A one-dimensional cluster A₂BC with contact forces

The real line holds two bosons A of mass 5, one particle B of mass 2 and one particle C of mass 2. H = Σpᵢ²/2mᵢ + Σgᵢⱼδ(xᵢ − xⱼ) over six pairs (ħ = 1), where g(AA) = −2, g(AB) = −1, g(AC) = −2 and g(BC) = −1. Is A₂BC stable, and where is the bottom E of its spectrum?

Decimal bounds, including those on the margin of stability, are rounded outwards (lower ones down, upper ones up). Percentages come from the printed bounds.

A pair of reduced mass μ has the cusp exp(−κ|x|), with κ = −μg: κ(AA) = 2 × 5/2 = 5, κ(AB) = 1 × 10/7 = 10/7, κ(AC) = 2 × 10/7 = 20/7 and κ(BC) = 1 × 1 = 1. So A₂ is bound at −½ × 5 × 2 = −5, AB is bound at −½ × 10/7 × 1 = −5/7, AC is bound at −½ × 20/7 × 2 = −20/7 and BC is bound at −½ × 1 × 1 = −1/2.

Hall–Post: the internal kinetic energy is the sum of the pairs' relative ones with weights (mᵢ + mⱼ)/14, and each weight divides that pair's energy. That gives E ≥ −5/(5/7) − 2 × (5/7)/(1/2) − 2 × (20/7)/(1/2) − (1/2)/(2/7) = −645/28 ≥ −23.0358.

Barta: E is at least the least Hψ/ψ of any positive ψ. The product ψ of the six cusps cancels every δ, and decays in each gap at the rate a = Σκ of the pairs spanning it. With vᵢ = −∂ᵢ ln ψ/mᵢ, the six orderings up to reflection have
ordering | a | v | Hψ/ψ = −Σ½mv² | probability, rounded to sum to 1
AABC | 65/7, 60/7, 47/7 | −13/7, 1/7, 13/14, 47/14 | −845/98 − 5/98 − 169/196 − 2209/196 = −2039/98 | 0.1310
AACB | 65/7, 60/7, 27/7 | −13/7, 1/7, 33/14, 27/14 | −845/98 − 5/98 − 1089/196 − 729/196 = −1759/98 | 0.2281
ABAC | 65/7, 72/7, 47/7 | −13/7, −1/2, 5/7, 47/14 | −845/98 − 1/4 − 125/98 − 2209/196 = −2099/98 | 0.1092
ABCA | 65/7, 72/7, 65/7 | −13/7, −1/2, 1/2, 13/7 | −845/98 − 1/4 − 1/4 − 845/98 = −1739/98 | 0.0789
ACAB | 65/7, 72/7, 27/7 | −13/7, −1/2, 9/7, 27/14 | −845/98 − 1/4 − 405/98 − 729/196 = −1639/98 | 0.1900
BAAC | 27/7, 72/7, 47/7 | −27/14, −9/7, 5/7, 47/14 | −729/196 − 405/98 − 125/98 − 2209/196 = −1999/98 | 0.2628
The least value, in ABAC, proves E ≥ −2099/98 ≥ −21.4184. The probabilities go as 1/Πa, and averaging with their unrounded values gives E ≤ −19.0968.

The v need not be a gradient. Squaring ∂ᵢ + mᵢvᵢ proves E ≥ −max Σ½mv² whenever the separation speeds of two neighbours, before and after their exchange, add up to at least −2g: 4 for AA, 2 for AB, 4 for AC and 2 for BC. The optimum rounds to this, with v reversed and negated in mirror images.
ordering | v | Σ½mv²
AABC | −1.82, 0.18, 0.98, 3.14 | 19.182
AACB | −1.9, 0.1, 2.33, 2.17 | 19.1878
ABAC | −1.77, −0.48, 0.72, 3.13 | 19.15555
ABCA | −1.88, −0.61, 0.39, 1.98 | 19.1612
ACAB | −2.01, −0.42, 1.35, 2.08 | 19.1593
BAAC | −1.95, −1.24, 0.76, 3.17 | 19.1394
In BAAC, for instance, BA has 0.71 + 1.29 = 2 with ABAC, AA has 2 × 2 = 4 and AC has 2.41 + 1.59 = 4 with BACA. Hence E ≥ −19.1878.

For an upper bound, let the rate in a gap depend freely on the two groups that it separates: a = 9.4 for A–ABC, 4.1 for B–A₂C, 6.4 for C–A₂B, 8.6 for A₂–BC and 10.3 for AB–AC.
ordering | probability | v | Σ½mv² | contacts Σga
AABC | 0.1392 | −1.88, 0.16, 1.1, 3.2 | 20.35 | −18.8 − 8.6 − 6.4 = −33.8
AACB | 0.2173 | −1.88, 0.16, 2.25, 2.05 | 18.17 | −18.8 − 17.2 − 4.1 = −40.1
ABAC | 0.1163 | −1.88, −0.45, 0.78, 3.2 | 20.80 | −9.4 − 10.3 − 12.8 = −32.5
ABCA | 0.0792 | −1.88, −0.45, 0.45, 1.88 | 18.08 | −9.4 − 10.3 − 18.8 = −38.5
ACAB | 0.1815 | −1.88, −0.45, 1.24, 2.05 | 17.09 | −18.8 − 20.6 − 4.1 = −43.5
BAAC | 0.2665 | −2.05, −1.24, 0.78, 3.2 | 19.81 | −4.1 − 20.6 − 12.8 = −37.5
The unrounded entries give E ≤ −19.1262, and sums of 3, 8 and 24 such functions, with identical particles told apart and then symmetrized, give −19.1317, −19.1368 and −19.1384 (0.89 s).

Against E ≤ −19.1384, relative gaps are 20% for Hall–Post, 12% for Barta and 0.13% for the unrounded v, whose bound is −19.1628 (20 ms). Uncertified, the optimum's multipliers (and the trial state) give probability 0.275 (0.270) to BAAC, 0.210 (0.215) to AACB and 0.173 (0.180) to ACAB, the trial state's three likeliest orderings, while ⟨δ⟩ is 6.09 (6.12) for AA, 2.99 (3.00) for AB, 4.38 (4.36) for AC and 2.63 (2.60) for BC.

The same bound on the fragments gives thresholds of at least −14.1672 for B + A₂C, at least −7.6019 for C + A₂B, −11/2 for A₂ + BC, at least −5.0218 for A + ABC and −25/7 for AB + AC. So A₂BC is stable, by at least 4.9712, or about 26% of |E|.